Is there a bond in the 11nσ state of NH⁷⁺?

An electron in ℝ³ has H = −½Δ − 7/r_A − 1/r_B in atomic units, with A and B fixed R apart. In ξ = (r_A+r_B)/R and η = (r_B−r_A)/R, the level that becomes 11n in the united atom, 11nσ, has axial angular momentum m = 0, no node in ξ and 10 nodes in η. With its energy E(R), does W = E + 7/R have a well, or dip under its limit at infinite R?

Bounds are rounded outwards (lower ones down, upper ones up), with the well's depth rounded down and distances after "good to" up. The percentage comes from the printed numbers.

The levels 1sσ, 2pσ, … differ only in η nodes and never cross. At large R the first 10 go to A's n = 1 to 9 and B's n = 1, so 11nσ ends at −49/200 on A, with n = 10 and parabolic numbers n₁ = 0, n₂ = 9. There W ≈ −0.2450 + 6/R − 135/(7R²) − 394.9/R³ (uncertified), which repels at long range through the charges 1 and 6 of the fragments.

With E = −2p²/R², 2r_Ar_B(H−E) is the sum of X = −∂(ξ²−1)∂ + p²(ξ²−1) − 8Rξ on ξ > 1 and Y = −∂(1−η²)∂ + p²(1−η²) − 6Rη on |η| < 1. X's lowest eigenvalue α and Y's eleventh β grow with p and cancel at the level, so 11nσ lies above a trial energy exactly when α + β > 0 there. On Laguerre and Legendre series, X and Y are diagonal plus a sum of squares. Dropping the squares beyond a cut gives exact floors under α and β, and zeroing the coefficients beyond it gives ceilings.
An uncertified scan of the curve suggests three distances, and their energies the trial value W = −0.143, where p² = 3.5R + 0.0715R²:
R = 30, p² ≈ 169.35: α ≥ −225 and β ≥ 228, so α + β ≥ 3.
R = 35, p² ≈ 210.09: α ≤ −261.4 and β ≤ 261.0, so α + β ≤ −0.4.
R = 40, p² ≈ 254.40: α ≥ −298.9 and β ≥ 299.1, so α + β ≥ 0.2.
So W is under −0.143 at 35 but above it at 30 and 40, and has a minimum between. Shorter cuts at N Laguerre and L Legendre terms show how many that takes:
N | L | W(30) ≥ | W(35) ≤ | W(40) ≥ | well? | time
2 | 14 | −0.6242 | −0.0601 | −1.9704 | undecided | 8 ms
2 | 16 | −0.4472 | −0.0952 | −0.9002 | undecided | 9 ms
2 | 18 | −0.2203 | −0.1190 | −0.5021 | undecided | 8 ms
3 | 20 | −0.1375 | −0.1355 | −0.3499 | undecided | 9 ms
3 | 23 | −0.1289 | −0.1440 | −0.1428 | yes | 9 ms
4 | 26 | −0.1274 | −0.1447 | −0.1422 | yes | 10 ms

Closer triples narrow it. W(36) is at least 0.00031 under W(35) and 0.00038 under W(37). W(35.8) is at least 2.5×10⁻⁵ under W(35.6) and 5.0×10⁻⁶ under W(36). W(35.86) is at least 2.2×10⁻⁷ under W(35.84) and 7.4×10⁻⁸ under W(35.88). So a minimum lies within 0.02 of 35.86, where W ≤ −0.14508.

Here are more enclosures along 11nσ. The kinetic energy T, and W's slope, which the virial theorem gives as −(W+T)/R from unrounded values, are uncertified.
R | E | W + 49/200 | T | slope
22 | [−0.344, −0.343] | [0.219, 0.221] | 0.511 | −0.022
29 | [−0.3622, −0.3621] | [0.1241, 0.1243] | 0.329 | −0.0072
36 | [−0.3396, −0.3395] | [0.0998, 0.1000] | 0.142 | 9.7×10⁻⁵
47.9 | [−0.2825, −0.2824] | [0.1086, 0.1088] | 0.137 | −1×10⁻⁵
57 | [−0.2721, −0.2720] | [0.0957, 0.0959] | 0.229 | −0.0014
90 | [−0.2593, −0.2592] | [0.0634, 0.0636] | 0.241 | −0.00066

To cover the gaps between these points, note that the product RE falls as R grows, with slope −T. So a floor under E at R keeps W ≥ −0.153 inwards as far as (RE + 7)/(−0.153):
E(47.9) ≥ −0.283 gives RW ≥ −6.5557, good to 42.9.
E(42.9) ≥ −0.303 gives RW ≥ −5.9987, good to 39.3.
E(39.3) ≥ −0.321 gives RW ≥ −5.6153, good to 36.8.
E(36.8) ≥ −0.3351 gives RW ≥ −5.33168, good to 34.9.
E(34.9) ≥ −0.3453 gives RW ≥ −5.05097, good to 33.1.
E(33.1) ≥ −0.353 gives RW ≥ −4.6843, good to 30.7.
E(30.7) ≥ −0.36 gives RW ≥ −4.052, good to 26.5.
E(26.5) ≥ −0.363 gives RW ≥ −2.6195, good to 17.2.
E(17.2) ≥ −0.301 gives RW ≥ 1.8228, good to 0.
That is 9 steps. W ≥ −0.1465 takes 21 steps (0.2 s). W ≥ −0.1453 takes 51 steps (0.4 s).

So the least W for R ≤ 47.9 is in [−0.1453, −0.14508], a gap of 2.5% of the depth 0.00879 that comes next. Leaving the well outwards costs at least 0.00879 hartree, as W(47.9) ≥ −0.13629. Its bottom is at least 0.099 above −49/200, so this well is only metastable.